Stark shift of 2-chloro-1,3-butadiene at 60 kV/cm

Treat 2-chloro-1,3-butadiene (SMILES C=CC(=C)Cl), with the dihedral C–C–C–C near 180°, as a rigid rotor with principal axes a, b and c, ignoring nuclear spin and any torsion or inversion (whose tunnelling can average away a component of a real dipole). Its calculated dipole (B3LYP/def2-SVPD) is 0.98 D along the a axis and 1.21 D along the b axis. With no angular momentum about the field, a state is a function of the field's direction n = (x, y, z) in the frame (a, b, c). In GHz, with its rounded rotational constants, a coupling of 0.5034 per D·kV/cm and L = −i n×∇ on the unit sphere,

H = 5.38 L_x² + 3.69 L_y² + 2.19 L_z² − 29.6x − 36.5y.

Bound its lowest eigenvalue E, and how well 60 kV/cm orients the dipole. All claims are about this model, not about experiment.

Bounds, including derived ones and any figure marked "at least", are rounded outwards (lower ones down, upper ones up), and the field term's minimum is rounded down. Gaps and percentages come from the printed bounds.

The field term alone gives E ≥ −46.9938. To use the kinetic energy, take Barta's bound E ≥ min Hψ/ψ with ψ = exp(k·n). The linear part of this local energy is (5.88k_x − 29.6)x + (7.57k_y − 36.5)y, when k_z = 0, and the rest is −5.38(n×k)_x² − 3.69(n×k)_y² − 2.19(n×k)_z². Cancelling the linear part, with k ≈ (5.03, 4.82, 0), proves E ≥ −219, worse than before. The better choice k = (1.4, 1.5, 0) has

Hψ/ψ ≈ −21.368x − 25.145y − 4.928x² + 9.198xy − 4.292y² − 19.337z².

Add 19.34(x² + y² + z² − 1), which is zero, and complete the squares:

14.41(x + 0.3191y − 0.7413)² + 13.58(y − 0.6748)² + 0.0026z² − 33.443.

Done in exact fractions, this gives E ≥ −33.45.

From above, k = (1.7, 1.9, 0) has |⟨n⟩| = coth 2|k| − 1/(2|k|) = 0.803958, with |k| = 2.54951, and energy (0.803958/2.54951)(2.94·1.7² + 3.785·1.9² − 29.6·1.7 − 36.5·1.9). Hence E ≤ −30.74.

For a convergent ladder, keep the spherical harmonics up to J, and within the rest replace the field term by its minimum, about −46.9938. That lowers H and leaves only shell J + 1 coupled; higher shells lie above 2.19(J + 2)(J + 3) − 46.9938. At J = 0 the coupled levels solve E = −29.6²/[3(−41.11 − E)] − 36.5²/[3(−39.42 − E)], the rest of shell 1 lies at −37.92, and the bound is the least of all these.

J | lower | Ritz (upper) | gap/|E| | time
0 | −54 | 0 | 175% | 5 ms
1 | −45 | −23 | 71% | 4 ms
2 | −34.2 | −29.7 | 15% | 5 ms
3 | −31.09 | −30.78 | 1.0% | 6 ms
4 | −30.924 | −30.910 | 0.045% | 7 ms
5 | −30.91810 | −30.91768 | 0.0014% | 8 ms
6 | −30.917963 | −30.917953 | 3.2×10⁻⁵% | 10 ms
7 | −30.917961 | −30.917959 | 6.5×10⁻⁶% | 10 ms

So the exponentials miss E by 8.2% from below and 0.58% from above, and the ladder passes them at J = 3 and J = 3. Second-order perturbation theory, −(29.6²/5.88 + 36.5²/7.57)/3 = −108.3, is too low by at least 77. Harmonic libration about the field, with quanta 14.35 and 21.04, gives half their sum less 46.9938, or −29.3, too high by at least 1.6. Taken alone, the dipole along a gives [−17.957, −17.956] and the dipole along b gives [−21.973, −21.972]; their sum is too low by at least 9.0.

E is concave in the field, and its slope against the relative field is −√(29.6² + 36.5²)⟨cos⟩, for the angle between dipole and field. At 59.4 and 60.6 kV/cm it is at least −30.53725 and −31.29913, against at most −30.91795 midway. So (−30.53725 + 30.91795)/0.01 ≤ √(29.6² + 36.5²)⟨cos⟩ ≤ (−30.91795 + 31.29913)/0.01, and for 2-chloro-1,3-butadiene ⟨cos⟩ lies in [0.8101, 0.8112]. The last Ritz state has ⟨n⟩ = (0.537, 0.608, 0), uncertified, for a dipole along (0.63, 0.777, 0). The next eigenvalue of this H, 5.88 above E without a field, lies in [−15.12693, −15.12692] by the last row's matrices, which is 15.7910 to 15.7911 above it.

Gaps and ratios use the printed bounds unless stated. Intermediate decimals and uncertified values are each rounded from full precision. The comparisons with E use the table's best bounds, which are tighter than the worked exponentials'.